Exactly solvable pieces for the spin-1/2 Heisenberg model on the honeycomb lattice with third-neighbour bonds, J = (1, 1/2)

Spins 1/2 sit on the infinite honeycomb lattice with third-neighbour bonds. Its 2D cell has two sites (A1, A2), and A2(−1,0) is A2 shifted by (−1,0) cells. Each cell's six bonds form two symmetry classes:
class 1, J₁ = 1: A1–A2, A1–A2(−1,0), A1–A2(0,−1) (first neighbours, making a connected net)
class 2, J₂ = 1/2: A1–A2(1,−1), A1–A2(−1,1), A1–A2(−1,−1) (third neighbours, making separate nets)
H = Σ J Sᵢ·Sⱼ counts each bond once, with ħ = 1. Bound the ground-state energy per site, e.

Decimal bounds are rounded outwards (lower ones down, upper ones up). Gaps and percentages come from the printed numbers.

Let cₖ be the mean of ⟨S·S⟩ over class k. The classes have 3/2 and 3/2 bonds per site, so e = (3/2)c₁ + (3/4)c₂. An operator inequality on a small piece, averaged over its symmetry copies, constrains c₁ and c₂ in any state. Minimizing e under such constraints gives a lower bound. A piece's sites are numbered as listed, and a sum of spins shares its letter with its quantum number.

Single bonds allow −3/4 ≤ c₁, c₂ ≤ 1/4, so e ≥ −27/16, with the optimum c = (−3/4, −3/4).

Stars.
(a) On the four-arm star {A1, A2, A2(−1,0), A2(0,−1), A2(1,−1)}, K = S₂+S₃+S₄+S₅ and T = S₁+K give S₁·K = (1/2)T(T+1) − (1/2)K(K+1) − 3/8, with minimum −3/2 at (K, T) = (2, 3/2) (next −1 at (1, 1/2), then 0 at (0, 1/2)). Its bonds 1–2, 1–3, 1–4 (class 1) and 1–5 (class 2) give 3c₁ + c₂ ≥ −3/2, which the last optimum's −3 violates.
(b) On the six-arm star {A1, A2, A2(−1,0), A2(0,−1), A2(1,−1), A2(−1,1), A2(−1,−1)}, K = S₂+…+S₇ and T = S₁+K give S₁·K = (1/2)T(T+1) − (1/2)K(K+1) − 3/8, with minimum −2 at (K, T) = (3, 5/2) (next −3/2 at (2, 3/2), then −1 at (1, 1/2)). Its bonds 1–2, 1–3, 1–4 (class 1) and 1–5, 1–6, 1–7 (class 2) give 3c₁ + 3c₂ ≥ −2, which the last optimum's −9/2 violates.
By (a) and (b), e = (3/8)(3c₁ + c₂) + (1/8)(3c₁ + 3c₂) ≥ −9/16 − 1/4 = −13/16, now at c = (−5/12, −1/4).

Complete multipartite pieces.
(c) On the complete bipartite graph of 2 + 3 sites {A1, A1(1,0), A2, A2(0,−1), A2(1,−1)}, K = S₁+S₂, L = S₃+S₄+S₅ and T = K+L give K·L = (1/2)T(T+1) − (1/2)L(L+1) − (1/2)K(K+1), with minimum −5/2 at (K, L, T) = (1, 3/2, 1/2) (next −1 at (1, 1/2, 1/2) and (1, 3/2, 3/2)). Its bonds 1–3, 1–4, 2–3, 2–5 (class 1) and 1–5, 2–4 (class 2) give 4c₁ + 2c₂ ≥ −5/2, which the last optimum's −13/6 satisfies.
They gain nothing, as c = (−5/12, −1/4) still satisfies all 3 inequalities kept for these pieces. The others are 2c₁ + 2c₂ ≥ −2, from equal weights on the square {A1, A1(1,0), A2(0,−1), A2(1,−1)} (opposite corners first); and 3c₁ + c₂ ≥ −2, from equal weights on the square {A1, A1(1,0), A2, A2(0,−1)} (opposite corners first).

Trial states give upper bounds.
Put A2 down and A1 up in every cell. Then 3 of 3 and 3 of 3 bonds are antiparallel, so c = (−1/4, −1/4) and e ≤ −9/16 = −0.5625.
On each antiparallel bond, with i up and j down, now apply exp(−2iθ SˣᵢSʸⱼ), and write s = sin θ, u = cos θ. These gates commute, and a partner of spin S shortens a site's mean spin by u^(2S). Summing 2S over a site's partners gives m = 6. With g = uᵐ⁻¹, a gated bond's ⟨S·S⟩ is multiplied by gᵢgⱼ + s(gᵢ + gⱼ):
  c₁ = −(1/4)u¹⁰ − (1/2)su⁵
  c₂ = −(1/4)u¹⁰ − (1/2)su⁵
At s = 0.18, c ≈ (−0.2949, −0.2949) and e ≤ −0.6635.

Each row keeps the pieces above it, except in the last column. Gaps run from the exact fractions above to the −0.6635 of the gated state, relative to its magnitude.
pieces added | inequalities kept for these pieces (the strongest for each left side) | e ≥ | gap | e ≥ from these and single bonds
single bonds | 4 | −1.6875 | 154% | −1.6875
stars | 7 | −0.8125 | 22% | −0.8125
complete multipartite pieces | 3 | −0.8125 | 22% | −0.9375
The last column also rests on:
  for complete multipartite pieces, e = (3/8)(4c₁ + 2c₂) ≥ −15/16
Of the inequalities kept in all rows together, five aren't printed above, as no bound in the table needs them.

So −0.8125 ≤ e ≤ −0.6635. The gated state leaves slack 0.3204 in (a) and 0.2306 in (b). Multiplied by 3/8 and 1/8, that is 81% and 19% of the gap of 0.1490. With e ≤ −0.6635, single bonds and the lettered inequalities force −0.584 ≤ c₁ ≤ −0.218; c₂ ≥ −0.449.

Varying J₂ alone also uses:
  3c₁ ≥ −5/4, from equal weights on the three-arm star {A1, A2, A2(−1,0), A2(0,−1)}
  c₁ + 3c₂ ≥ −3/2, from equal weights on the four-arm star {A1, A2, A2(1,−1), A2(−1,1), A2(−1,−1)}
The bound is then a broken line:
J₂ | optimal c | e ≥
0 to 1 | (−5/12, −1/4) | −5/8 − (3/8)J₂
1 to 2 | (−1/4, −5/12) | −3/8 − (5/8)J₂